Anticommutators of three-fermion operators for the Hubbard model on an infinite three-leg ladder

The number of electrons is free. h is the hopping below for each spin, plus U(n↑ − ½)(n↓ − ½) on each site of one cell. H is the sum of h over all shifts of the site numbers by multiples of 3. Enclose the ground-state energy per cell, e₀, for
  (a) the hopping (−4c₁†c₂ − 2c₁†c₄ − 4c₂†c₃ − 2c₂†c₅ − 2c₃†c₆ + h.c.), with U = 8
  (b) the hopping (−2c₁†c₂ − 4c₁†c₄ − 2c₂†c₃ − 4c₂†c₅ − 4c₃†c₆ + h.c.), with U = 24
  (c) the hopping (−4c₁†c₂ − 4c₁†c₄ − 4c₂†c₃ − c₂†c₅ − 4c₃†c₆ + h.c.), with U = 8
  (d) the hopping (−3c₁†c₂ − 2c₁†c₄ − 3c₂†c₃ − 2c₂†c₅ − 2c₃†c₆ + h.c.), with U = 8

Bounds are rounded outwards (lower ones down, upper ones up). Percentages come from the rounded numbers as printed.

(a) For the annihilator χ of one site and spin, let ζ = 2n − 1 for the opposite spin there. Let η be (U/8)ζχ plus each neighbour's annihilator times a share of that bond's hopping. Then η†η + ηη† is the number r², the sum of the squared coefficients. With A = rχ + η and B = rχ − η, A†A + BB† = 2r(r + K), where K is the site's shares of the bonds plus half its interaction. So K ≥ −r. Take, for one translate of each site,
  at c₄, η = ζc₄ − c₁ − (3/2)c₅ − c₇, r² = 1 + 1 + 9/4 + 1 = 21/4
  at c₅, η = ζc₅ − c₂ − (5/2)c₄ − (5/2)c₆ − c₈, r² = 1 + 1 + 25/4 + 25/4 + 1 = 31/2
  at c₆, η = ζc₆ − c₃ − (3/2)c₅ − c₉, r² = 1 + 1 + 9/4 + 1 = 21/4
Each bond's two shares add up to its hopping, so H is the sum of the K over sites and spins, and e₀ ≥ −2(√21/2 + √62/2 + √21/2) = −2√21 − √62 ≥ −17.0392.

For an upper bound, use a product of dimers, between which hopping has mean 0. A dimer with hopping t and repulsions U and U′ has the ground-state energy −√(4t² + (U + U′)²/16), and a lone electron has −U/4. Take the dimers 2–3, 4–7 and 5–6, repeated every six sites. Averaging over two cells, e₀ ≤ (−√(64 + 16) − √(16 + 16) − √(64 + 16))/2 = −2√2 − 4√5 ≤ −11.7726.

Hence −17.0392 ≤ e₀ ≤ −11.7726, a gap of 91% of the trial energy's depth below the level of separate atoms (at −6).

(b) Take, for one translate of each site,
  at c₄, η = 3ζc₄ − 2c₁ − c₅ − 2c₇, r² = 9 + 4 + 1 + 4 = 18
  at c₅, η = 3ζc₅ − 2c₂ − c₄ − c₆ − 2c₈, r² = 9 + 4 + 1 + 1 + 4 = 19
  at c₆, η = 3ζc₆ − 2c₃ − c₅ − 2c₉, r² = 9 + 4 + 1 + 4 = 18
So e₀ ≥ −2(3√2 + √19 + 3√2) = −12√2 − 2√19 ≥ −25.6884.

Take the dimers 4–7, 5–8 and 6–9, repeated every six sites. Averaging over two cells, e₀ ≤ (−√(64 + 144) − √(64 + 144) − √(64 + 144))/2 = −6√13 ≤ −21.6333.

Hence −25.6884 ≤ e₀ ≤ −21.6333, a gap of 112% of the trial energy's depth below the level of separate atoms (at −18).

(c) Take, for one translate of each site,
  at c₄, η = ζc₄ − 2c₁ − (5/2)c₅ − 2c₇, r² = 1 + 4 + 25/4 + 4 = 61/4
  at c₅, η = ζc₅ − (1/2)c₂ − (3/2)c₄ − (3/2)c₆ − (1/2)c₈, r² = 1 + 1/4 + 9/4 + 9/4 + 1/4 = 6
  at c₆, η = ζc₆ − 2c₃ − (5/2)c₅ − 2c₉, r² = 1 + 4 + 25/4 + 4 = 61/4
So e₀ ≥ −2(√61/2 + √6 + √61/2) = −2√6 − 2√61 ≥ −20.5195.

Take the dimers 2–3, 4–7 and 5–6, repeated every six sites. Averaging over two cells, e₀ ≤ (−√(64 + 16) − √(64 + 16) − √(64 + 16))/2 = −6√5 ≤ −13.4164.

Hence −20.5195 ≤ e₀ ≤ −13.4164, a gap of 96% of the trial energy's depth below the level of separate atoms (at −6).

(d) Take, for one translate of each site,
  at c₄, η = ζc₄ − c₁ − c₅ − c₇, r² = 1 + 1 + 1 + 1 = 4
  at c₅, η = ζc₅ − c₂ − 2c₄ − 2c₆ − c₈, r² = 1 + 1 + 4 + 4 + 1 = 11
  at c₆, η = ζc₆ − c₃ − c₅ − c₉, r² = 1 + 1 + 1 + 1 = 4
So e₀ ≥ −2(2 + √11 + 2) = −8 − 2√11 ≥ −14.6333.

Take the dimers 2–3, 4–7 and 5–6, repeated every six sites. Averaging over two cells, e₀ ≤ (−√(36 + 16) − √(16 + 16) − √(36 + 16))/2 = −2√2 − 2√13 ≤ −10.0395.

Hence −14.6333 ≤ e₀ ≤ −10.0395, a gap of 114% of the trial energy's depth below the level of separate atoms (at −6).